Testing second-order perturbation theory for a Coulomb-plus-cubic potential in three dimensions

(a) A particle in three dimensions has H = −∇² + V with V = r³/4 − 24/r (ħ²/2m = 1). E₀ is its lowest energy with angular momentum ℓ = 3. Let C be the energy through second order in P = r³/4. First order is too high and the second-order term is negative, which suggests E₀ ≥ C. Prove or refute this.
(b) As in (a), with V = r³/2 − 24/r and P = r³/2.

Bounds are rounded outwards (lower ones down, upper ones up), and in the proof C is rounded towards E₀. Gaps and percentages come from the rounded numbers as printed.

(a) Writing ψ = r³Yf(r), with Y a spherical harmonic, makes f a radial function in 9 dimensions, with ∇²f = f″ + 8f′/r and weight r⁸.

Without P the state is φ = e^(−3r), at energy −9. Averaging over the normalized φ², ⟨rⁿ⁺¹⟩/⟨rⁿ⟩ = (n + 9)/6, so ⟨r²⟩ = 5/2, ⟨r³⟩ = 55/12, ⟨r⁴⟩ = 55/6, ⟨r⁵⟩ = 715/36, ⟨r⁶⟩ = 5005/108 and ⟨r⁷⟩ = 25025/216. Then the first order is ⟨r³/4⟩ = 55/48. The correction gφ solves −∇²g + 6g′ = 55/48 − r³/4, and matching powers gives g = −r⁴/96 − 11r³/432 − 55r²/864. The second order is
  ⟨g(P − 55/48)⟩ = ⟨−r⁷/384 − 11r⁶/1728 − 55r⁵/3456 + 55r⁴/4608 + 605r³/20736 + 3025r²/41472⟩ = −25025/82944 − 55055/186624 − 39325/124416 + 3025/27648 + 33275/248832 + 15125/82944 = −181885/373248
so C = −9 + 55/48 − 181885/373248 < −8.341.

For real W(r), integrating ‖f′ + Wf‖² by parts gives H = A†A + U, with A = d/dr + W and U = V + div W − W², where div W = W′ + 8W/r (it is enough to treat f that vanish near r = 0). As A†A ≥ 0, E₀ ≥ inf U, and a number lies under U if the difference can be written with no negative term. With W = br + a, U = r³/4 − b²r² − 2abr + 9b − a² + (8a − 24)/r, and inf U is largest near a = 3.00 and b = 0.213. For W = r/4 + 3,
  div W = 9/4 + 24/r and W² = r²/16 + 3r/2 + 9
  U = r³/4 − r²/16 − 3r/2 − 27/4
  U + 531/64 = r³/4 − r²/16 − 3r/2 + 99/64 = (r − 3/2)²(r/4 + 11/16) ≥ 0
so E₀ ≥ −531/64 > −8.297. That exceeds C, so the claim is true here.

Upper bound. The mean energy of any trial state is at least E₀. The state f = e^(−ar) has ⟨rⁿ⁺¹⟩/⟨rⁿ⟩ = (n + 9)/(2a), and kinetic energy a². So ⟨H⟩ = a² + 495/(16a³) − 6a, which has a minimum near a = 3.36, and a = 10/3 gives E₀ ≤ 100/9 + 2673/3200 − 20 < −8.053.

So −8.297 ≤ E₀ ≤ −8.053, a gap of 2.2% of the kinetic energy (11.1). Numerically (uncertified) E₀ ≈ −8.0988. On the same scale the lower bound misses it by 1.8%, and the upper by 0.41%. C ≈ −8.3415 lies below the numerical E₀ by 2.2% of that scale.

(b) Without P the state is φ = e^(−3r), at energy −9. Averaging over the normalized φ², ⟨rⁿ⁺¹⟩/⟨rⁿ⟩ = (n + 9)/6, so ⟨r²⟩ = 5/2, ⟨r³⟩ = 55/12, ⟨r⁴⟩ = 55/6, ⟨r⁵⟩ = 715/36, ⟨r⁶⟩ = 5005/108 and ⟨r⁷⟩ = 25025/216. Then the first order is ⟨r³/2⟩ = 55/24. The correction gφ solves −∇²g + 6g′ = 55/24 − r³/2, and matching powers gives g = −r⁴/48 − 11r³/216 − 55r²/432. The second order is
  ⟨g(P − 55/24)⟩ = ⟨−r⁷/96 − 11r⁶/432 − 55r⁵/864 + 55r⁴/1152 + 605r³/5184 + 3025r²/10368⟩ = −25025/20736 − 55055/46656 − 39325/31104 + 3025/6912 + 33275/62208 + 15125/20736 = −181885/93312
so C = −9 + 55/24 − 181885/93312 < −8.65.

With W = a, U = r³/2 − a² + (8a − 24)/r, and inf U is largest near a = 3.37. For W = 7/2,
  div W = 28/r and W² = 49/4
  U = r³/2 − 49/4 + 4/r
  r(U + 33/4) = r⁴/2 − 4r + 4 = (r − 4/3)²(r²/2 + 4r/3 + 19/9) + (5/9)(r − 2/3)² ≥ 0
so E₀ ≥ −33/4 = −8.25. That exceeds C, so the claim is true here.

Upper bound. The state f = e^(−ar) has ⟨rⁿ⁺¹⟩/⟨rⁿ⟩ = (n + 9)/(2a), and kinetic energy a². So ⟨H⟩ = a² + 495/(8a³) − 6a, which has a minimum near a = 3.57, and a = 7/2 gives E₀ ≤ 49/4 + 495/343 − 21 = −10025/1372 < −7.30.

So −8.25 ≤ E₀ ≤ −7.30, a gap of 7.7% of the kinetic energy (12.4). Numerically (uncertified) E₀ ≈ −7.413. On the same scale the lower bound misses it by 6.8%, and the upper by 0.91%. C ≈ −8.658 lies below the numerical E₀ by 10% of that scale.